Ground state of a quantum graph with one independent loop and four Dirichlet ends

The wires are AB, AK, BC, CE, CF, EG, EH, HI, HJ, JL, JM, AO, FO, FO, KO of length 1; BD, JK, KN of length 3. On each, the Hamiltonian is −d²/dx². At an end marked O, ψ = 0. At the vertices A to N, ψ is continuous and its outgoing slopes add up to zero. Bound the lowest level λ₁.

Bounds are rounded outwards (lower ones down, upper ones up), and the tabulated energies are rounded up. Gaps come from the printed bounds.

The total length is 24, and cutting BD, EG, HI, JL, JM or KN would isolate a part from O, so rearrangement onto an interval with one free end gives λ₁ ≥ π²/2304 ≥ 0.00428.

The torsion function w solves −w″ = 1. Its vertex values, named after the vertices, obey Σ(own − neighbour's)/ℓ = Σℓ/2, summed over a vertex's wires, of lengths ℓ:

6A − 2B − 2K = 3
−6A + 14B − 6C − 2D = 15
−2B + 6C − 2E − 2F = 3
−2B + 2D = 9
−2C + 6E − 2G − 2H = 3
−2C + 6F = 3
−2E + 2G = 1
−2E + 6H − 2I − 2J = 3
−2H + 2I = 1
−3H + 10J − K − 3L − 3M = 9
−3A − J + 8K − N = 12
−2J + 2L = 1
−2J + 2M = 1
−2K + 2N = 9

So (A, B, C, D, E, F, G, H, I, J, K, L, M, N) = (1199, 1902, 1869, 2730, 2714, 715, 2806, 3191, 3283, 3300, 1419, 3392, 3392, 2247)/184.

wire | ℓ | w, with x from the first end | maximum | ∫w | ∫w²
AB | 1 | 1199/184 + 795x/184 − x²/2 | 10.34 at B | 8.510 | 73.637
AK | 1 | 1199/184 + 39x/23 − x²/2 | 7.712 at K | 7.197 | 51.924
BC | 1 | 951/92 + 59x/184 − x²/2 | 10.39 at x = 59/184 | 10.331 | 106.726
BD | 3 | 951/92 + 3x − x²/2 | 14.84 at D | 40.011 | 539.023
CE | 1 | 1869/184 + 937x/184 − x²/2 | 59/4 at E | 12.537 | 158.939
CF | 1 | 1869/184 − 531x/92 − x²/2 | 10.16 at C | 7.105 | 53.761
EG | 1 | 59/4 + x − x²/2 | 61/4 at G | 181/12 | 227.529
EH | 1 | 59/4 + 569x/184 − x²/2 | 17.34 at H | 16.130 | 260.723
HI | 1 | 3191/184 + x − x²/2 | 17.84 at I | 17.676 | 312.453
HJ | 1 | 3191/184 + 201x/184 − x²/2 | 825/46 at J | 17.722 | 314.097
JK | 3 | 825/46 − 351x/184 − x²/2 | 825/46 at J | 40.720 | 579.173
JL | 1 | 825/46 + x − x²/2 | 424/23 at L | 18.268 | 333.746
JM | 1 | 825/46 + x − x²/2 | 424/23 at M | 18.268 | 333.746
KN | 3 | 1419/184 + 3x − x²/2 | 12.21 at N | 32.136 | 349.638
AO | 1 | 1199/184 − 1107x/184 − x²/2 | 6.516 at A | 3.341 | 14.705
FO | 1 | 715/184 − 623x/184 − x²/2 | 3.886 at F | 2.026 | 5.365
FO | 1 | 715/184 − 623x/184 − x²/2 | 3.886 at F | 2.026 | 5.365
KO | 1 | 1419/184 − 1327x/184 − x²/2 | 7.712 at K | 3.939 | 20.476

For a positive function, the least value of −w″/w is a lower bound (Barta), so λ₁ ≥ 1/max w ≥ 0.05424. As a trial state, w gives λ₁ ≤ ∫w/∫w² ≈ 273.03/3741.0, at most 0.07299.

Grounding one more vertex (ψ = 0 there) gives a lowest level of at most λ₂. The new torsion function peaks at 15.40 for A, 143/10 for B, 12.30 for C, 16.98 for D, 9.920 for E, 16.86 for F, 12.33 for G, 10.69 for H, 12.06 for I, 45/4 for J, 13.74 for K, 12.40 for L, 12.40 for M and 17.11 for N. With E grounded it has A = 280/69, B = 374/69, C = 64/23, D = 1369/138, F = 197/138, G = 1/2, H = 697/138, I = 383/69, J = 559/69, K = 725/138, L = 1187/138, M = 1187/138, N = 673/69 and peaks at D, so Barta gives λ₂ ≥ 0.100.

The energy of w is 273.03/3741.0 ≈ 0.07298, and its variance is 24/3741.0 − 0.07298² ≈ 0.001089. Temple's bound is 0.07298 − 0.001089/(0.1 − 0.07298), so λ₁ ≥ 0.03267, no better than Barta's 0.05424. Each further step solves −v″ = w and replaces w by v. The table gives its energy and variance, and Temple's bound both with λ₂ ≥ 0.1 and with λ₂ ≥ 0.167, which an exact count of levels proves.

step | upper | variance | lower, with 0.1 | with 0.167 | smaller gap/upper | time so far
1 | 0.072982 | 0.001089 | 0.03267 | 0.06139 | 16% | 1 ms
2 | 0.071158 | 2.65×10⁻⁵ | 0.07023 | 0.07088 | 0.39% | 4 ms
3 | 0.070979 | 3.47×10⁻⁶ | 0.070859 | 0.070942 | 0.052% | 7 ms
4 | 0.0709524 | 5.34×10⁻⁷ | 0.0709340 | 0.0709468 | 0.0079% | 10 ms